Width of the first band of the optical superlattice −3 cos 2x − 6 cos 4x

An atom on the infinite line has H = −d²/dx² + V with V = −3 cos 2x − 6 cos 4x, of period π, in recoil units. Bound the width of band 1, counting the lowest as 1.

Bounds are rounded outwards (lower ones down, upper ones up). Percentages, and bounds on the width for this V, come from the printed numbers.

V is even, so by Floquet theory gap n lies between the levels aₙ and bₙ that grow out of cos nx and sin nx. Band 1 runs from a₀ to min(a₁, b₁), and bounding all three as below shows that these are a₀ and a₁. Adding the amplitudes gives V ≥ v = −9.

a₀ is the lowest level among 1, cos 2x, cos 4x, …, where
V × 1 = −3 cos 2x − 6 cos 4x
V cos 2x = −1.5 − 3 cos 2x − 1.5 cos 4x − 3 cos 6x
V cos 4x = −3 − 1.5 cos 2x − 1.5 cos 6x − 3 cos 8x
V cos 6x = −3 cos 2x − 1.5 cos 4x − 1.5 cos 8x − 3 cos 10x
V cos 8x = −3 cos 4x − 1.5 cos 6x − 1.5 cos 10x − 3 cos 12x
Twice the mean of f(H − E)g, for f and g up to cos 8x, is the matrix

  [−2E, −3, −6, 0, 0]
  [−3, 1 − E, −1.5, −3, 0]
  [−6, −1.5, 16 − E, −1.5, −3]
  [0, −3, −1.5, 36 − E, −1.5]
  [0, 0, −3, −1.5, 64 − E]

At E = −2.78684 its pivots in Gaussian elimination (exact in sign) are 5.57, 2.17, 2.03, 2.87 and −0.0232. As one is negative, min–max gives a₀ < −2.78684. On the omitted waves H − E ≥ q² + v − E, where q ≥ 10 is the wave number. So the Schur complement is at least the matrix minus Σ uuᵀ/(q² + v − E), with u each wave's column of couplings. For the lower bound take E = −2.7872:

omitted | u | denominator
cos 10x | (0, 0, 0, −3, −1.5) | 100 − 9 + 2.7872 = 93.7872
cos 12x | (0, 0, 0, 0, −3) | 144 − 9 + 2.7872 = 137.7872

The entries that change are
(4, 4): 38.7872 − 9/93.7872 ≈ 38.691238
(4, 5): −1.5 − 4.5/93.7872 ≈ −1.547981
(5, 5): 66.7872 − 2.25/93.7872 − 9/137.7872 ≈ 66.697891

The pivots become 5.57, 2.17, 2.04, 2.88 and 0.0670. As none is negative, a₀ ≥ −2.7872.

a₁ is the lowest level among cos x, cos 3x, cos 5x, …, where
V cos x = −1.5 cos x − 4.5 cos 3x − 3 cos 5x
V cos 3x = −4.5 cos x − 1.5 cos 5x − 3 cos 7x
V cos 5x = −3 cos x − 1.5 cos 3x − 1.5 cos 7x − 3 cos 9x
V cos 7x = −3 cos 3x − 1.5 cos 5x − 1.5 cos 9x − 3 cos 11x
V cos 9x = −3 cos 5x − 1.5 cos 7x − 1.5 cos 11x − 3 cos 13x
Up to cos 9x the matrix is

  [−0.5 − E, −4.5, −3, 0, 0]
  [−4.5, 9 − E, −1.5, −3, 0]
  [−3, −1.5, 25 − E, −1.5, −3]
  [0, −3, −1.5, 49 − E, −1.5]
  [0, 0, −3, −1.5, 81 − E]

At E = −2.73097 its pivots are 2.23, 2.65, 2.21, 2.85 and −0.254. As one is negative, a₁ < −2.73097. For the lower bound take E = −2.73104:

omitted | u | denominator
cos 11x | (0, 0, 0, −3, −1.5) | 121 − 9 + 2.73104 = 114.73104
cos 13x | (0, 0, 0, 0, −3) | 169 − 9 + 2.73104 = 162.73104

The entries that change are
(4, 4): 51.73104 − 9/114.73104 ≈ 51.652596
(4, 5): −1.5 − 4.5/114.73104 ≈ −1.539222
(5, 5): 83.73104 − 2.25/114.73104 − 9/162.73104 ≈ 83.656123

The pivots become 2.23, 2.65, 2.22, 2.87 and 0.0930. As none is negative, a₁ ≥ −2.73104.

So 0.0558 ≤ a₁ − a₀ ≤ 0.05623. With other numbers of waves in each sector:

waves | a₀ | a₁ | uncertainty/width | time
1 | [−6.0, 0.1] | [−5.0, −0.4] | 1.9×10⁴% | 2 ms
2 | [−3.6, −1.6] | [−2.92, −2.29] | 4686% | 2 ms
3 | [−2.82, −2.67] | [−2.738, −2.696] | 342% | 2 ms
4 | [−2.789, −2.778] | [−2.7313, −2.7290] | 24% | 2 ms
5 | [−2.78720, −2.78684] | [−2.731038, −2.730975] | 0.75% | 2 ms
6 | [−2.787163, −2.787152] | [−2.7310337, −2.7310321] | 0.022% | 2 ms
7 | [−2.78716217, −2.78716199] | [−2.73103355, −2.73103351] | 0.00039% | 2 ms

The width therefore lies in [0.05612844, 0.05612866], about 5.6% of the free value 1 − 0.

A band's Wannier function is centred on x = 0 if its two edges have the same parity, and on π/2 otherwise (Kohn, Zak). Certified with up to 24 waves, and rounded outwards:

band | bottom | top | centre
1 | a₀ ≥ −2.788 | a₁ ≤ −2.731 | 0
2 | b₁ ≥ 1.864 | a₂ ≤ 2.396 | π/2
3 | b₂ ≥ 6.399 | b₃ ≤ 8.820 | 0

Changing one amplitude:

amplitude of cos 4x | width of band 1
6 | [0.309, 0.310]
0 | [0.203, 0.204]
−3 | [0.114, 0.115]
−6 | [0.0561, 0.0562]
−12 | [0.0125, 0.0126]
−18 | [0.00303, 0.00304]